Ising network of seven spins with a mode that stretches one bond and shortens another

With Pauli matrices X, Y, Z, and no cut-off on the quanta, whose energy is the unit,
H = h + a†a + gV(a + a†), g = 0.6,
h = 0.25(X₁ + X₂ + X₃ + X₄ + X₅ + X₆ + X₇) − 0.25(Z₁Z₂ + Z₂Z₃ + Z₂Z₅ + Z₃Z₄ + Z₃Z₆ + Z₄Z₅ + Z₄Z₇ + Z₅Z₆),
V = Z₁Z₂ − Z₂Z₅.
Enclose the lowest energy E.

Bounds are rounded outwards (lower ones down, upper ones up). Gaps come from the printed numbers.

h has the lowest level −2.46746. With |A|² = A†A, dropping |a + gV|² leaves h − 0.36V² ≥ −3.406, where
V² = 2 − 2Z₁Z₅.
The bound ignores the commutators
C = [h, V] = −0.5i(Y₁Z₂ + Z₁Y₂ − Y₂Z₅ − Z₂Y₅),
D = [V, C] = −X₁ − X₅ − 2X₂ + 2Z₁X₂Z₅,
C†C = 1 + 0.5(X₁X₂ − Y₁Y₅ − Z₁Z₅ + X₂X₅).

Eigenstates have ⟨[H, Va]⟩ = ⟨(C − V)a − gV²⟩ = 0. Adding cg times this and its adjoint turns the square into |a + g(1 − c)V − gcC|², and leaves h − g²[(1 + c²)V² − c(1 − c)D + c²C†C]. Its lowest level, a lower bound on E for any c, is at least −3.353 at c = 0.05, −3.322 at 0.1, −3.315 at 0.15, −3.330 at 0.2 and −3.365 at 0.25 (near the best of eleven values tried, 80 ms in all). For c = 0.15 the operator is
h − 0.3681V² + 0.0459D − 0.0081C†C = −0.7443 + 0.2041(X₁ + X₅) + 0.1582X₂ + 0.25(X₃ + X₄ + X₆ + X₇) − 0.00405(X₁X₂ − Y₁Y₅ + X₂X₅) − 0.25(Z₁Z₂ + Z₂Z₃ + Z₂Z₅ + Z₃Z₄ + Z₃Z₆ + Z₄Z₅ + Z₄Z₇ + Z₅Z₆) + 0.74025Z₁Z₅ + 0.0918Z₁X₂Z₅.

The adiabatic bound works with the coordinate q = (a + a†)/2 instead. The zero-point energy of an oscillator of frequency κ gives a†a ≥ (1 − κ²)q² − (1 − κ)/2, and what is left can be minimized at each q. The lowest level of h + 1.2qV is concave in q, so it lies above its chords, and its slope is at most 2.4 in size. At q = −1.4, −1.2, …, 1.4 it is at least −4.765, −4.293, −3.824, −3.363, −2.921, −2.568, −2.459, −2.468, −2.584, −2.887, −3.303, −3.754, −4.218, −4.687, −5.16. With κ = 0.15 the worst piece is −1.849 − 2.365q + 0.9775q² − 0.425, at q ≈ 1.210, so E ≥ −3.705. A finer and wider grid gives −3.705 at κ = 0.15, and a coherent state at q = 1.2 gives E ≤ −3.246.

Ritz gives −2.757 with 1 quantum, −3.018 with 2, −3.225 with 4 and −3.26046 with 8. From below, E ≥ x if every 128×128 pivot Fₙ = h + n − x − (n + 1)g²VFₙ₊₁⁻¹V is positive, where a completed square shows Fₙ ≥ n/2 for large n. With that and Ritz at 20 quanta, E is in [−3.2605669, −3.2605668] (0.4 s). Relative to the shift from h's level (≈ 0.793) the gaps are 18% (square), 6.9% (commutator) and 56% (adiabatic).

uncertified means | h | V² | D | C†C
lowest level at c = 0 | −2.07 | 3.71 | 3.59 | 1.60
at c = 0.15 | −2.00 | 3.78 | 1.96 | 1.52
Ritz state, with ⟨a†a⟩ ≈ 1.3 | −1.89 | 3.87 | 0.85 | 1.53

As g varies, with the lower bounds on the left:
g | square | commutator (c) | adiabatic (κ) | E | coherent state
0.15 | −2.489 | −2.484 (0.25) | −2.527 (0.9) | [−2.479, −2.478] | −2.468
0.3 | −2.581 | −2.554 (0.25) | −2.683 (0.6) | [−2.527, −2.526] | −2.472
0.45 | −2.859 | −2.792 (0.2) | −3.084 (0.3) | [−2.727, −2.726] | −2.662
0.6 | −3.406 | −3.315 (0.15) | −3.705 (0.15) | [−3.261, −3.260] | −3.246
0.9 | −5.151 | −5.056 (0.05) | −5.501 (0.1) | [−5.021, −5.020] | −5.018
1.2 | −7.653 | −7.548 (0.05) | −8.018 (0.05) | [−7.529, −7.528] | −7.528